Where Temple's bound loses for ¹A′, ³A′ and ³A″ in He₂H³⁺ (isosceles triangle with apex angle 90°, R = 1.25 bohr)

Two electrons move in the continuum around fixed nuclei: He(1) and H are each a distance R from He(2), at an angle of 90°, where R = 1.25. In atomic units Ĥ = h₁ + h₂ + 1/r₁₂, with h = −∇²/2 − 2/r_He(1) − 2/r_He(2) − 1/r_H. Energies omit the nuclear repulsion, 2/1.25 + 4/1.25 + 2/1.768 ≈ 5.931. The point group is Cs, with He(1) at (0.79, 0, 0), He(2) at (−0.40, −0.40, 0) and H at (−0.79, 0.79, 0). In each of the sectors ¹A′ (totally symmetric), ³A′ and ³A″ (transforming like z), the levels are E₀ ≤ E₁ ≤ …, with each multiplet counted once. How is a trial function's residual spread over kinetic energy, and what does weighting it gain?

Bounds are rounded outwards (lower ones and ρ down, upper ones up), and gaps and percentages come from the printed numbers. Gaps, w and w·m are rounded up, and shares of ‖r‖² down.

Certified lower bounds on the levels of h include −4.707 (1a′), −3.443 (2a′), −2.579 (3a′), −2.200 (1a″), −1.837 (4a′), −1.355 (2a″) and −1.269 (3a″). Their sums bound the levels of Ĥ, as the repulsion is positive. Bazley's projection, 1/r₁₂ ≥ (Q r₁₂ Q)⁻¹ with Q spanned by the pairs of 38 orbitals, restores part of it:

sector | some low configurations without repulsion | Bazley's E₀ ≥ | Bazley's E₁ ≥
¹A′ | (1a′)² −9.414, 1a′ 2a′ −8.150, 1a′ 3a′ −7.286 | −8.385 | −7.031
³A′ | 1a′ 2a′ −8.150, 1a′ 3a′ −7.286, 1a′ 4a′ −6.544 | −7.453 | −6.661
³A″ | 1a′ 1a″ −6.907, 1a′ 2a″ −6.062, 1a′ 3a″ −5.976 | −6.288 | −5.612

For a normalized ψ of K symmetrized correlated Gaussians, λ = ⟨Ĥ⟩ is an upper bound and r = (Ĥ − λ)ψ is the residual. If λ < ρ ≤ E₁, then (Ĥ − E₀)(Ĥ − ρ) ≥ 0, which gives Temple's E₀ ≥ λ − ‖r‖²/(ρ − λ). Even with half its kinetic energy, h is certified to stay above −6.8. So with T the electrons' kinetic energy and any s > 0, Ĥ + c ≥ (T + s)/2 for c = 13.6 + s/2. Dividing the product by Ĥ + c discounts the residual's short wavelengths, and gives the weighted bound E₀ ≥ λ − μ(ρ + c)/(ρ − λ) for a certified μ ≥ 2⟨r|(T + s)⁻¹|r⟩. Both norms are rounded up far enough to cover the rounding of λ.

Both norms come from m(t) = ⟨r|exp(−tT)|r⟩, in which kinetic energies above about 1/t are damped: ‖r‖² = m(0), and μ must be at least 2∫exp(−st)m(t)dt over t > 0. That integrand is convex, so trapezoids overestimate it, and any μ ≥ Σ w·m will do. The weight w is exp(−st) times the lengths of the intervals beside t, with 2/s for the unbounded one. Each sector's first table has m for several bases, and that sum for the largest, all rounded up. Its second compares some smaller bases' gaps with their error, estimated by the height δ of their λ above the best one.

¹A′ has ρ = −7.031, s = 2 and c = 14.6:

t | m, K = 16 | m, K = 64 | m, K = 256 | w | w·m
0 | 3.25 | 0.828 | 0.136 | 5.00×10⁻⁶ | 6.80×10⁻⁷
5×10⁻⁶ | not computed | not computed | 0.0116 | 2.00×10⁻⁵ | 2.32×10⁻⁷
2×10⁻⁵ | not computed | not computed | 0.00464 | 9.50×10⁻⁵ | 4.41×10⁻⁷
0.0001 | not computed | 0.116 | 0.00134 | 0.000480 | 6.44×10⁻⁷
0.0005 | 0.914 | 0.0467 | 0.000459 | 0.00190 | 8.73×10⁻⁷
0.002 | 0.411 | 0.0160 | 0.000186 | 0.00947 | 1.77×10⁻⁶
0.01 | 0.155 | 0.00430 | 6.26×10⁻⁵ | 0.0471 | 2.95×10⁻⁶
0.05 | 0.0354 | 0.000909 | 1.38×10⁻⁵ | 0.172 | 2.38×10⁻⁶
0.2 | 0.00607 | 0.000139 | 2.00×10⁻⁶ | 0.637 | 1.28×10⁻⁶
1 | 0.000380 | 9.37×10⁻⁶ | 1.10×10⁻⁷ | 0.244 | 2.69×10⁻⁸

The sum is at most 1.13×10⁻⁵. With μ = 1.13×10⁻⁵ and λ = −8.3324145 the gap is 1.13×10⁻⁵·7.569/1.3014145 ≤ 0.0000658, against Temple's 0.136/1.3014145 ≤ 0.105. So E₀ ∈ [−8.3324803, −8.3324145].

K | λ | δ | ‖r‖² | μ | Temple gap/δ | weighted gap/δ
4 | −8.219 | 0.113 | 8.32 | 0.230 | 62 | 13
8 | −8.289 | 0.0434 | 5.57 | 0.0936 | 102 | 13
16 | −8.321 | 0.0114 | 3.25 | 0.0247 | 221 | 13
32 | −8.3302 | 0.00221 | 2.02 | 0.00534 | 704 | 14
64 | −8.33211 | 0.000305 | 0.828 | 0.000829 | 2086 | 16

³A′ has ρ = −6.661, s = 2 and c = 14.6:

t | m, K = 16 | m, K = 64 | m, K = 256 | w | w·m
0 | 3.97 | 0.839 | 0.163 | 5.00×10⁻⁶ | 8.15×10⁻⁷
5×10⁻⁶ | not computed | not computed | 0.0113 | 2.00×10⁻⁵ | 2.26×10⁻⁷
2×10⁻⁵ | not computed | not computed | 0.00413 | 9.50×10⁻⁵ | 3.93×10⁻⁷
0.0001 | not computed | 0.102 | 0.00152 | 0.000480 | 7.30×10⁻⁷
0.0005 | 1.15 | 0.0375 | 0.000600 | 0.00190 | 1.14×10⁻⁶
0.002 | 0.454 | 0.0124 | 0.000246 | 0.00947 | 2.33×10⁻⁶
0.01 | 0.168 | 0.00371 | 7.28×10⁻⁵ | 0.0471 | 3.43×10⁻⁶
0.05 | 0.0342 | 0.000787 | 1.38×10⁻⁵ | 0.172 | 2.38×10⁻⁶
0.2 | 0.00526 | 0.000115 | 1.94×10⁻⁶ | 0.637 | 1.24×10⁻⁶
1 | 0.000239 | 7.38×10⁻⁶ | 1.18×10⁻⁷ | 0.244 | 2.88×10⁻⁸

The sum is at most 1.28×10⁻⁵. With μ = 1.28×10⁻⁵ and λ = −7.438821 the gap is 1.28×10⁻⁵·7.939/0.777821 ≤ 0.000131, against Temple's 0.163/0.777821 ≤ 0.210. So E₀ ∈ [−7.438952, −7.438821].

K | λ | δ | ‖r‖² | μ | Temple gap/δ | weighted gap/δ
4 | −7.318 | 0.121 | 8.66 | 0.213 | 109 | 21
8 | −7.392 | 0.0468 | 6.74 | 0.0911 | 197 | 21
16 | −7.427 | 0.0118 | 3.97 | 0.0258 | 439 | 23
32 | −7.4368 | 0.00202 | 2.05 | 0.00471 | 1308 | 24
64 | −7.43855 | 0.000271 | 0.839 | 0.000707 | 3982 | 27

³A″ has ρ = −5.612, s = 5 and c = 16.1:

t | m, K = 16 | m, K = 64 | m, K = 256 | w | w·m
0 | 1.81 | 0.520 | 0.0963 | 2.00×10⁻⁵ | 1.93×10⁻⁶
2×10⁻⁵ | not computed | not computed | 0.00570 | 0.000100 | 5.70×10⁻⁷
0.0001 | not computed | 0.0723 | 0.00218 | 0.000480 | 1.05×10⁻⁶
0.0005 | 0.509 | 0.0278 | 0.000933 | 0.00190 | 1.78×10⁻⁶
0.002 | 0.175 | 0.0116 | 0.000475 | 0.00941 | 4.47×10⁻⁶
0.01 | 0.0624 | 0.00379 | 0.000202 | 0.0457 | 9.24×10⁻⁶
0.05 | 0.0213 | 0.00101 | 5.66×10⁻⁵ | 0.148 | 8.38×10⁻⁶
0.2 | 0.00398 | 0.000183 | 9.68×10⁻⁶ | 0.203 | 1.97×10⁻⁶

The sum is at most 2.94×10⁻⁵. With μ = 2.94×10⁻⁵ and λ = −6.276544 the gap is 2.94×10⁻⁵·10.488/0.664544 ≤ 0.000464, against Temple's 0.0963/0.664544 ≤ 0.145. So E₀ ∈ [−6.277008, −6.276544].

K | λ | δ | ‖r‖² | μ | Temple gap/δ | weighted gap/δ
1 | −5.862 | 0.415 | 4.33 | 0.399 | 42 | 40
2 | −6.040 | 0.237 | 4.68 | 0.229 | 46 | 24
4 | −6.196 | 0.0805 | 4.47 | 0.111 | 95 | 25
8 | −6.251 | 0.0255 | 2.96 | 0.0365 | 182 | 23
32 | −6.2752 | 0.00134 | 1.01 | 0.00240 | 1137 | 28

At most 2.72 m(t) of ‖r‖² can lie at kinetic energies T < 1/t, so the rest lies higher. That share is shown for the largest basis, using a lower bound on its ‖r‖². The table also gives the factors by which the error and the two norms fall as K grows, and the enclosure's width relative to the ionization energy (the ion's ground energy, from a separate trial function, less this level's upper bound: −4.706 + 8.332 = 3.626 for ¹A′, −4.706 + 7.438 = 2.732 for ³A′, −4.706 + 6.276 = 1.570 for ³A″).

sector | share of ‖r‖² | K | δ falls by | μ by | ‖r‖² by | width | seconds for the largest basis
¹A′ | 1 − 2.72·0.0116/0.135 ≥ 76% at T > 200000 | 16 → 64 | 37 | 30 | 3.9 | 0.0018% | 38
³A′ | 1 − 2.72·0.0113/0.162 ≥ 81% at T > 200000 | 16 → 64 | 44 | 36 | 4.7 | 0.0048% | 39
³A″ | 1 − 2.72·0.00570/0.0961 ≥ 83% at T > 50000 | 4 → 32 | 60 | 46 | 4.4 | 0.030% | 62